Raising a lower bound for paired electrons, a few operators at a time: one C–C π bond and one lone pair of the molecule C=C(N)NN

The molecule C₂H₇N₃ (SMILES C=C(N)NN, with its heavy atoms numbered from the left). Bond lengths in Å: C1–C2 1.33. We keep 4 electrons in 7 localized RHF/6-31G orbitals, and freeze the other 36. Filled in the mean field: 1 = sp(N4), 2 = π(C1–C2). Empty: 3 = π*(C1–C2), 4 = outer sp(N4), 5 = outer π(C1–C2), 6 = outer σ(C1–C2), 7 = outer π′(C1–C2). Outer orbitals lie beyond the valence shells.

We keep only the states in which every orbital is empty or holds a pair (seniority zero), so that each orbital is a pseudospin. Let b_p remove the pair from orbital p, and n_p = b_p†b_p. Operators on different orbitals commute, b_p b_p = 0 and b_p b_p† = 1 − n_p. Then H = Σ ε_p n_p + Σ_(p<q) [V_pq n_p n_q + K_pq (b_p†b_q + b_q†b_p)], where ε is the energy of a pair, V the repulsion of two pairs and K the exchange integral. It is defined by these rounded values, in millihartree, and any others are zero.
ε1 = −2641, ε2 = −2195, ε3 = −1605, ε4 = −449, ε5 = −324, ε6 = −255, ε7 = −236
V12 = 989, V13 = 1161, V14 = 2090, V15 = 845, V16 = 998, V17 = 1109, V23 = 1532, V24 = 938, V25 = 1524, V26 = 1467, V27 = 1302, V34 = 1093, V35 = 1418, V36 = 1474, V37 = 1371, V45 = 806, V46 = 943, V47 = 1041, V56 = 1297, V57 = 1095, V67 = 1207
K12 = 6, K13 = 33, K14 = 129, K15 = 2, K16 = 2, K17 = 7, K23 = 126, K24 = 3, K25 = 66, K26 = 43, K27 = 27, K34 = 18, K35 = 61, K36 = 12, K37 = 55, K45 = 3, K46 = 4, K47 = 18, K56 = 53, K57 = 40, K67 = 36

E₀ is the lowest energy of this H for 2 pairs. Leaving out states can only raise the energy, so a lower bound for this H is not one for the whole active space. ⟨H⟩ is linear in the moments, the expectation values of normal-ordered products. As H is real, we can take the state to be real, so that a product and its adjoint have the same moment. Minimizing ⟨H⟩ over all values of the moments that meet a chosen set of necessary conditions is a semidefinite program, and gives a lower bound (the moment or sum-of-squares hierarchy, or bootstrap).

The conditions that we impose are:
- Products of occupations have the moments of some probability distribution over determinants with 2 pairs. Any other moment has the box bounds ±0.5.
- The square O†O has ⟨O†O⟩ ≥ 0 for every real combination O of the operators in a chosen basis, so that their moment matrix ⟨A†B⟩ is positive semidefinite. The basis can hold products of b, b† and n on up to two orbitals. The matrix has a block for each change in the number of pairs: b (with nb), b† (with nb†), b†b (with 1, n and nn), bb and b†b†. A moment enters the program when it first appears in H or in a condition, so a larger basis can bring new unknowns. So we test a candidate on the known part of its matrix, leaving out the operators whose products with it are new moments.

This H is small enough to diagonalize, so we do that first. To make a trial state, we take the main kets of the exact lowest state, and optimize and round their amplitudes. This trial state, which we don't normalize, gives an upper bound. Its kets list the orbitals that hold a pair.
ψ = 100|1 2⟩ − 16|1 3⟩ − 6|2 4⟩ − 3|1 5⟩ − 2|2 3⟩ − 2|1 6⟩ + |3 4⟩ − |1 7⟩
Its energy is U ≈ −3878.235, and its correlation energy, counted from its first ket, is 31. The orbitals hold 1.99, 1.95, 0.05, 0.01, 0.00, 0.00 and 0.00 electrons. By the gap we mean U minus the lower bound, and by a gain or loss a rise or fall of the lower bound. We also use E₀ to judge our progress and decide when to stop.

We start with these operators in the basis:
Block b†: b1†, b2†, b3†, b4†, b5†, b6†, b7†
The bound is then −4114.8.

At each step we look for single operators or small groups that would rule out the current minimizer, and shortlist them, mainly by cheap estimates that use ψ. We try each candidate by solving again, and keep the one that raises the bound most per operator. Those that we show or work through are picked afterwards: the winner, and a sample that favours large gains and violations. Choices are made before rounding, and ties or very near ties are broken arbitrarily. Gains, losses and computed bounds follow from the rounded gaps, so a very small gain or loss shows as zero. Moments, matrix entries, weights and other diagnostics are each rounded from unrounded values, so they can disagree in the last digits, or show as zero when small. Numbers are computed in floating point unless they are called proved. Proved bounds are rounded outwards, and the windows between them come from the printed numbers, as do percentages. By the minimizer we mean the optimal moments, taken near their analytic centre if they aren't unique.

The dual solution is a certificate: it writes ⟨H⟩ as the bound plus nonnegative terms, such as weighted squares. A term's slack is its value in ψ, so the slacks add up to the gap and show where the bound, or ψ, falls short. In a tight certificate, an operator's square can therefore have a large weight only if the operator nearly annihilates ψ. A certificate's split into squares isn't unique, so squares that we quote in different places can come from different splits.

Step 1. The gap is 236.6. We try 31 candidates, and show 9.
Terms with most slack, taking at most one from each block: the square of b7† + 0.92 b3† + 0.78 b5† + 0.45 b2† + … with weight 51 has 128; 73(0.5 + ⟨b5†b6⟩) has 37.
(a) The minimizer has ⟨b5†b6⟩ = −0.5 (0.00 in ψ; coefficient 106 in ⟨H⟩, counting every term with this moment), ⟨n6⟩ = 0 and ⟨n5n6⟩ = 0. For O = n6b5† + 0.4 b6†,
⟨O†O⟩ = [⟨n6⟩ − ⟨n5n6⟩] + 0.16[1 − ⟨n6⟩] + 0.8⟨b5†b6⟩ = 0.00 + 0.16 − 0.40 = −0.24, against 0.16 in ψ.
Adding n6b5† would bring in 5 new moments, and constrain ⟨b5†b6⟩, whose box-bound term has slack 37. It gains 39.5.
(b) The minimizer has ⟨b5†b7⟩ = −0.33 (0.00 in ψ; coefficient 80 in ⟨H⟩), ⟨n7⟩ = 0 and ⟨n5n7⟩ = 0. For O = n7b5† + 0.3 b7†,
⟨O†O⟩ = [⟨n7⟩ − ⟨n5n7⟩] + 0.09[1 − ⟨n7⟩] + 0.6⟨b5†b7⟩ = 0.000 + 0.090 − 0.198 = −0.108, against 0.090 in ψ.
Adding n7b5† would bring in 5 new moments. It gains 16.2.
(c) The minimizer has ⟨n5⟩ = 0. For O = b5 + b6,
⟨O†O⟩ = ⟨n5⟩ + ⟨n6⟩ + 2⟨b5†b6⟩ = 0.00 + 0.00 − 1.00 = −1.00, against less than 0.01 in ψ.
Adding b5 and b6 would constrain ⟨b5†b6⟩, whose box-bound term has slack 37. They gain 41.1.
Gains from other candidates: n3 and b3†b5 → 31.3; n5 and b5†b6 → 41.1; b4, b5 and b6 → 52.8; n7b3† → 28.9; n5b6† → 39.2; n5b6† and n6b5† → 41.1.
We keep n6b5†.

Step 2. The gap is 197.1. We try 31 candidates, and show 8.
(a) The minimizer has ⟨b6†b7⟩ = −0.5 (0.00 in ψ; coefficient 72 in ⟨H⟩), ⟨n7⟩ = 0 and ⟨n6n7⟩ = 0. For O = n7b6† + 0.4 b7†,
⟨O†O⟩ = [⟨n7⟩ − ⟨n6n7⟩] + 0.16[1 − ⟨n7⟩] + 0.8⟨b6†b7⟩ = 0.00 + 0.16 − 0.40 = −0.24, against 0.16 in ψ.
Adding n7b6† would bring in 5 new moments. It gains 27.0.
(b) The minimizer has ⟨b4†b5⟩ = 0.5 (0.00 in ψ; coefficient 6 in ⟨H⟩), ⟨n5⟩ = 0 and ⟨n4n5⟩ = 0. For O = n5b4† − 0.4 b5†,
⟨O†O⟩ = [⟨n5⟩ − ⟨n4n5⟩] + 0.16[1 − ⟨n5⟩] − 0.8⟨b4†b5⟩ = 0.00 + 0.16 − 0.40 = −0.24, against 0.16 in ψ.
Adding n5b4† would bring in 5 new moments. It gains 10.9.
(c) The minimizer has ⟨b3†b5⟩ = −0.5 (0.00 in ψ; coefficient 122 in ⟨H⟩), ⟨b3†b7⟩ = −0.5 (0.00 in ψ; coefficient 110 in ⟨H⟩), ⟨b5†b7⟩ = −0.45 (0.00 in ψ; coefficient 80 in ⟨H⟩) and ⟨n3⟩ = 0.02. For O = b3 + b5 + b7,
⟨O†O⟩ = ⟨n3⟩ + ⟨n5⟩ + ⟨n7⟩ + 2⟨b3†b5⟩ + 2⟨b3†b7⟩ + 2⟨b5†b7⟩ = 0.02 + 0.00 + 0.00 − 1.00 − 1.00 − 0.90 = −2.88, against 0.04 in ψ.
Adding b3, b5 and b7 gains 112.7.
Gains from other candidates: n5b3† → 34.7; n3b6† → 3.9; n7b3† → 29.2; n5b6† → 1.6; n6b7† and n7b6† → 27.6.
We keep b3, b5 and b7.

In tables, O combines the new operators, and perhaps some already in the basis, so that its square has a negative average at the minimizer.

Step 3. The gap is 84.4. We try 31 candidates, and show 6.
Terms with most slack: 63(0.5 + ⟨b6†b7⟩) has 31; the square of b2† + 0.58 n6b5† + 0.54 b1† + 0.37 b3† + … with weight 84 has 19; 26(0.5 + ⟨b4†b7⟩) has 13.
The off-diagonal moments that lower the minimizer's energy most, relative to ψ, are ⟨b6†b7⟩ = −0.5 (0.00 in ψ; coefficient 72 in ⟨H⟩), ⟨b3†b4⟩ = −0.5 (0.00 in ψ; coefficient 36 in ⟨H⟩) and ⟨b4†b7⟩ = −0.5 (0.00 in ψ; coefficient 36 in ⟨H⟩).
The minimizer has ⟨b3†b6⟩ = −0.5 (0.00 in ψ; coefficient 24 in ⟨H⟩), ⟨n3⟩ = 0.03 and ⟨n3n6⟩ = 0.00. For O = n3b6† + 0.4 b3†,
⟨O†O⟩ = [⟨n3⟩ − ⟨n3n6⟩] + 0.16[1 − ⟨n3⟩] + 0.8⟨b3†b6⟩ = 0.03 + 0.16 − 0.40 = −0.21, against 0.18 in ψ.
Adding n3b6† would bring in 5 new moments, and constrain ⟨b3†b6⟩, whose box-bound term has slack 2. It gains 1.4.
Other candidates:
add | O | ⟨O†O⟩ | in ψ | gain
b4 | b4 + b7 | −1.0 | <0.01 | 29.8
b6 | b6 + b7 | −1.0 | <0.01 | 36.7
n7b4† | n7b4† + 0.4 b7† | −0.24 | 0.16 | 13.9
n7b6† | n7b6† + 0.4 b7† | −0.24 | 0.16 | 30.5
b5b6, b6b7 | b5b6 − b6b7 | −0.043 | 0 | 0.5
We keep b6.

Step 4. The gap is 47.7. We try 27 candidates, and show 9.
Off the diagonal, the energy is lowered most by ⟨b3†b4⟩ = −0.5 (0.00 in ψ; coefficient 36 in ⟨H⟩), ⟨b4†b7⟩ = −0.5 (0.00 in ψ; coefficient 36 in ⟨H⟩), ⟨b2†b5⟩ = −0.08 (−0.03 in ψ; coefficient 132 in ⟨H⟩) and ⟨b4†b6⟩ = −0.5 (0.00 in ψ; coefficient 8 in ⟨H⟩).
The minimizer has ⟨b4†b7⟩ = −0.5 (0.00 in ψ; coefficient 36 in ⟨H⟩), ⟨n4⟩ = 0, ⟨n7⟩ = 0.00 and ⟨n4n7⟩ = 0. For O = n4b7† + n7b4†,
⟨O†O⟩ = [⟨n4⟩ − ⟨n4n7⟩] + [⟨n7⟩ − ⟨n4n7⟩] + 2⟨b4†b7⟩ = 0.00 + 0.00 − 1.00 = −1.00, against less than 0.01 in ψ.
Adding n4b7† and n7b4† would bring in 12 new moments, and constrain ⟨b4†b7⟩, whose box-bound term has slack 14.7. They gain 17.3, and separately they gain 16.7 and 16.6.
Other candidates:
add | O | ⟨O†O⟩ | in ψ | gain
n3, b3†b4 | n3 + b3†b4 | −1.0 | 0.03 | 14.8
b4†b3, n4 | b4†b3 + n4 | −1.0 | 0.03 | 14.8
n4, b4†b7 | n4 + b4†b7 | −1.0 | <0.01 | 17.3
b7†b4, n7 | b7†b4 + n7 | −1.0 | <0.01 | 17.3
b2 | b5 + 0.5 b3 + 0.2 b2 | −0.017 | 0.0080 | 5.8
b4 | b4 + b6 | −1.0 | <0.01 | 38.5
n4b6† | n4b6† + 0.4 b4† | −0.24 | 0.16 | 3.6
n7b4† | n7b4† + 0.4 b7† | −0.24 | 0.16 | 16.6
We keep b4.

If a square averages to −v at the minimizer, forcing it up to zero should raise the bound by about kv²/2, where k is its stiffness. A new operator often gains more than that, since it allows other squares too. One extra solve gives the stiffness of every square: 1/k = gᵀ(∇²Φ)⁻¹g, where g is the gradient of that average with respect to the independent moments, and Φ = −μ Σ log det is the interior-point solver's barrier, summed over the blocks and scalar inequalities, at the central path's point with μ = gap/200. These estimates can be a poor guide, so we leave them out at steps where box bounds account for much of the gap, and out of a step's table, or its set of worked examples, if that has an estimate far above the gap.

Step 5. The gap is 9.21. We try 16 candidates, and show 7.
Slack in each block or other part of the certificate, leaving out any that rounds to zero: determinants 0.1, b 4.2, b† 4.9.
Terms with most slack: the square of b2† + 0.16 b3† + 0.14 b1† + 0.08 b5† + … with weight 771 has 4.2; the square of b5 + 0.64 b6 + 0.55 b7 + 0.55 b4 + … with weight 469 has 2.4.
(a) The minimizer has ⟨b1†b4⟩ = −0.081 (−0.060 in ψ; coefficient 258 in ⟨H⟩), ⟨n4⟩ = 0.0000 (0.004 in ψ) and ⟨n1n4⟩ = 0. For O = n4b1† + 0.1 b4†,
⟨O†O⟩ = [⟨n4⟩ − ⟨n1n4⟩] + 0.01[1 − ⟨n4⟩] + 0.2⟨b1†b4⟩ = 0.0000 + 0.0100 − 0.0162 = −0.0062, against 0.0016 in ψ.
Adding n4b1† would bring in 6 new moments, and give the enlarged matrix the lowest eigenvalue −0.010, whose eigenvector's square has stiffness 45000, which suggests a gain of 2.3. It gains 2.30.
(b) For O = b1†b4 + 0.1,
⟨O†O⟩ = [⟨n4⟩ − ⟨n1n4⟩] + 0.01 + 0.2⟨b1†b4⟩ = 0.0000 + 0.0100 − 0.0162 = −0.0062, against 0.0016 in ψ.
Adding the constant and b1†b4 would give eigenvalue −0.0065 and stiffness 120000, so we expect 2.5. They gain 2.29.
(c) The minimizer has ⟨b2†b5⟩ = −0.08 (−0.03 in ψ; coefficient 132 in ⟨H⟩) and ⟨b2†b6⟩ = −0.06 (−0.02 in ψ; coefficient 86 in ⟨H⟩). For A = b6†b5, B = n6 and C = b6†b2,
⟨A†A⟩ = ⟨n5⟩ − ⟨n5n6⟩ = 0.000
⟨A†B⟩ = ⟨b5†b6⟩ = 0, ⟨B†B⟩ = ⟨n6⟩ = 0
⟨A†C⟩ = ⟨b2†b5⟩ − ⟨n6b2†b5⟩ = −0.084, ⟨B†C⟩ = ⟨b2†b6⟩ = −0.06, ⟨C†C⟩ = ⟨n2⟩ − ⟨n2n6⟩ = 0.96
So O = A + 0.7B + 0.1C has ⟨O†O⟩ = −0.016, against 0.0031 in ψ.
Adding b6†b2, b6†b5 and n6 would give eigenvalue −0.010 and stiffness 32000, so we expect 1.6. They gain 3.59.
Gains from other candidates: n1 and b1†b4 → 2.30; b1 → 2.69; b2 → 6.22; n5b2† → 2.32.
We keep b2. To see why b5 and b2 go together, note that b5|1 5⟩ = b2|1 2⟩. These kets have amplitudes −3 and 100 in ψ, so they cancel in b5 + 0.03 b2. Its square averages to 0.0000035 in ψ, against 0.00087 for b5 alone. The new certificate has b2 in the square of b5 + 0.65 b6 + 0.48 b7 + 0.06 b2 + …, with weight 644, and its cross terms with b2 supply 83 of the coefficient 132 of ⟨b2†b5⟩ in ⟨H⟩.

Step 6. The gap is 2.992. We try 12 candidates, and show 5.
(a) The minimizer has ⟨b1†b4⟩ = −0.081 (−0.060 in ψ; coefficient 258 in ⟨H⟩), ⟨n4⟩ = 0 (0.004 in ψ) and ⟨n1⟩ = 0.99. For O = b4 + 0.1 b1,
⟨O†O⟩ = ⟨n4⟩ + 0.01⟨n1⟩ + 0.2⟨b1†b4⟩ = 0.0000 + 0.0099 − 0.0162 = −0.0063, against 0.0016 in ψ.
Adding b1 would give eigenvalue −0.0068 and stiffness 110000, so we expect 2.5. It gains 2.803.
(b) The minimizer has ⟨n1n4⟩ = 0. For O = b1†b4 + 0.1 n1,
⟨O†O⟩ = [⟨n4⟩ − ⟨n1n4⟩] + 0.01⟨n1⟩ + 0.2⟨b1†b4⟩ = 0.0000 + 0.0099 − 0.0162 = −0.0063, against 0.0016 in ψ.
Adding n1 and b1†b4 would give eigenvalue −0.0066 and stiffness 120000, so we expect 2.6. They gain 2.616.
Gains from other candidates: the constant and b1†b4 → 2.606; n3 and b3†b6 → 0.022; n4b1† → 2.615.
We keep b1. Note that b4|2 4⟩ = b1|1 2⟩. These kets have amplitudes −6 and 100 in ψ, so they cancel in b4 + 0.06 b1. Its square averages to 0.000005 in ψ, against 0.0036 for b4 alone. The new certificate has b1 in the square of b4 + 0.2 b3 + 0.07 b7 + 0.06 b1 + …, with weight 1314, and its cross terms with b1 supply 170 of the coefficient 258 of ⟨b1†b4⟩ in ⟨H⟩.

Step 7. The gap is 0.189. We try 12 candidates, and show 9.
Slack by part: determinants 0.106, b 0.071, b† 0.012.
Terms with most slack: 17⟨n2n4⟩ has 0.059; the square of b3 + 0.52 b7 + 0.23 b6 + 0.17 b2 + … with weight 712 has 0.042.
(a) The minimizer has ⟨n3n6⟩ = 0.00036 (0.0000 in ψ), ⟨n3⟩ = 0.024, ⟨n6⟩ = 0.00038 and ⟨b3†b6⟩ = 0.0031. For O = b6 − 0.6 n3b6 − 0.1 b3,
⟨O†O⟩ = ⟨n6⟩ + 0.36⟨n3n6⟩ + 0.01⟨n3⟩ − 1.2⟨n3n6⟩ − 0.2⟨b3†b6⟩ = 0.00038 + 0.00013 + 0.00024 − 0.00043 − 0.00062 = −0.00030, against 0.000020 in ψ.
Adding n3b6 would bring in 5 new moments, and give eigenvalue −0.00022 and stiffness 2800000, so we expect 0.068. It gains 0.022.
(b) The minimizer has ⟨n1n2⟩ = 0.975 (0.970 in ψ). For A = n2b1† and B = b2†,
⟨A†A⟩ = ⟨n2⟩ − ⟨n1n2⟩ = 0
⟨A†B⟩ = ⟨b1†b2⟩ = 0.0033, ⟨B†B⟩ = 1 − ⟨n2⟩ = 0.025
So O = A − 0.1B has ⟨O†O⟩ = −0.00041, against 0.0035 in ψ.
Adding n2b1† would bring in 6 new moments, and give eigenvalue −0.00045 and stiffness 180000, so we expect 0.018. It gains 0.007.
(c) The minimizer has ⟨n7⟩ = 0.000077, ⟨n3n7⟩ = 0.000052 and ⟨b3†b7⟩ = 0.00137. For O = b7 − 0.6 n3b7 − 0.06 b3,
⟨O†O⟩ = ⟨n7⟩ + 0.36⟨n3n7⟩ + 0.0036⟨n3⟩ − 1.2⟨n3n7⟩ − 0.12⟨b3†b7⟩ = 0.000077 + 0.000019 + 0.000086 − 0.000062 − 0.000164 = −0.000044, against 0.0000019 in ψ.
Adding n3b7 would bring in 5 new moments, and give eigenvalue −0.000031 and stiffness 6000000, so we expect 0.003. It gains 0.001.
Gains from other candidates: the constant, b2†b3 and b3†b6 → 0.016; n1, b1†b2 and n1n2 → 0.008; n3 and b3†b6 → 0.022; n3b4 → 0.001; n6b2 → 0.000; n3b6† and n6b3† → 0.022.
We keep n3b6.

Step 8. The gap is 0.167. We try 34 candidates, and show 6.
Gains from some candidates: n6, b6†b7 and n6n7 → 0.000; n3b1 → 0.000; n3b2 → 0.000; n7b6 → 0.000; n2b1† → 0.001; b2b3 and b3b6 → 0.000.
A larger group can help where its members can't. So when progress is slow, we may also add many of a block's operators at once, and repeatedly drop those that the certificate needs least. Of the groups along the way that are small enough for one step (never over 14) and keep over 15% of the gain that the pruning starts with, we take the one that gains most per operator. Blocks that lack fewer than four operators are left out. A dash means that the operators added gain too little to be worth pruning, or that pruning left no such group. In blocks b†b, b and b† the pruning starts from only 40 of the missing operators.
block | missing operators | gain from all | group left by pruning | its gain | per operator
b†b | 71 | 0.113 | – | – | –
b | 41 | 0.112 | n1b2, n2b4, n3b2, n3b4, n4b2 | 0.071 | 0.014
b† | 41 | 0.112 | n2b1†, n4b1†, n2b3†, n3b2†, n2b4†, n5b2†, n6b2†, n7b2†, n5b3†, n6b3† | 0.095 | 0.010
bb | 21 | 0.000 | – | – | –
b†b† | 21 | 0.000 | – | – | –
We keep n1b2, n2b4, n3b2, n3b4 and n4b2.

With 14 operators added, the bound is −3878.331 and the gap is 0.096. We stop here, because little is left to gain in this way.

Gains from completing one block: b†b → 0.042; b → 0.041; b† → 0.042; bb → 0.041; b†b† → 0.015.
Putting every allowed operator into the basis would leave a gap of 0.054.

For a proof in whole numbers, we take the conditions that we chose, and leave out operators or split blocks wherever that loses little. We then search for whole numbers near their sum-of-squares certificate for 20⟨H⟩, by lattice reduction and simulated annealing. Each Gram matrix Z below is given by its lower triangle. It is positive semidefinite, since in Gaussian elimination every pivot is positive, and so Σ Z_AB ⟨A†B⟩ ≥ 0.

n3b6: 58702
b6: −38765 38854
b5: 0 1060 34905
b7: 0 720 800 34158
b4: 479 80 60 360 27283
b3: 0 240 1220 1100 341 15692
n3b2: 1585 −809 0 0 254 −2425 2970
n3b4: −996 517 0 0 −1722 4757 −1014 2337
b2: −776 860 1320 540 55 2516 −2387 760 2265
n4b2: 0 0 0 0 −449 0 1981 51 −1794 1820
n1b2: 0 0 0 0 0 0 1996 0 −1807 1795 1808
n2b4: 0 0 0 0 −319 0 574 109 −478 476 482 326
b1: 0 40 40 140 1618 342 0 0 29 0 28 0 104
Pivots: 58702, 13255, 34820, 34103, 27264, 15609, 2542, 728, 207, 29, 0.02, 17, 0.01

b1†: 15970
b4†: 962 58
b2†: 91 5 8
b3†: 318 19 4 7
Pivots: 15970, 0.05, 2.9, 0.02

Subtract the averages of all these from 20⟨H⟩. For example, these coefficients of 20⟨H⟩ split as follows:
⟨b1†b3⟩: 1320 = 684 (b) + 636 (b†)
⟨b1†b4⟩: 5160 = 3236 (b) + 1924 (b†)
⟨b2†b3⟩: 5040 = 5032 (b) + 8 (b†)
⟨b2†b5⟩: 2640 = 2640 (b)
⟨b2†b6⟩: 1720 = 1720 (b)
⟨b2†b7⟩: 1080 = 1080 (b)
⟨b3†b5⟩: 2440 = 2440 (b)
⟨b3†b7⟩: 2200 = 2200 (b)
The part of the remainder that has only occupations is −16043 − 36954⟨n1⟩ − 46157⟨n2⟩ − 47785⟨n3⟩ − 36205⟨n4⟩ − 41385⟨n5⟩ − 43954⟨n6⟩ − 38878⟨n7⟩ + 21586⟨n1n2⟩ + 23220⟨n1n3⟩ + 41800⟨n1n4⟩ + 16900⟨n1n5⟩ + 19960⟨n1n6⟩ + 22180⟨n1n7⟩ + 32444⟨n2n3⟩ + 20840⟨n2n4⟩ + 30480⟨n2n5⟩ + 29340⟨n2n6⟩ + 26040⟨n2n7⟩ + 22967⟨n3n4⟩ + 28360⟨n3n5⟩ + 48308⟨n3n6⟩ + 27420⟨n3n7⟩ + 16120⟨n4n5⟩ + 18860⟨n4n6⟩ + 20820⟨n4n7⟩ + 25940⟨n5n6⟩ + 21900⟨n5n7⟩ + 24140⟨n6n7⟩ − 3992⟨n1n2n3⟩ − 3590⟨n1n2n4⟩ − 4180⟨n2n3n4⟩.
Its lowest values on determinants are −77568 on n1n2, −77565 on n2n4, −77562 on n1n3, −77541 on n2n3, −77513 on n4n5 and −77482 on n1n5.
Every other moment cancels.
So E₀ ≥ −77568/20. The computed bound was −3878.331, so this shorter proof gives up 0.069.

With the trial state, we have proved −3878.400 ≤ E₀ ≤ −3878.234, a window of 0.166, or 0.54% of ψ's correlation energy. Our earlier diagonalization gave E₀ ≈ −3878.289, so the lower bound is off by 0.111 and the upper by 0.055.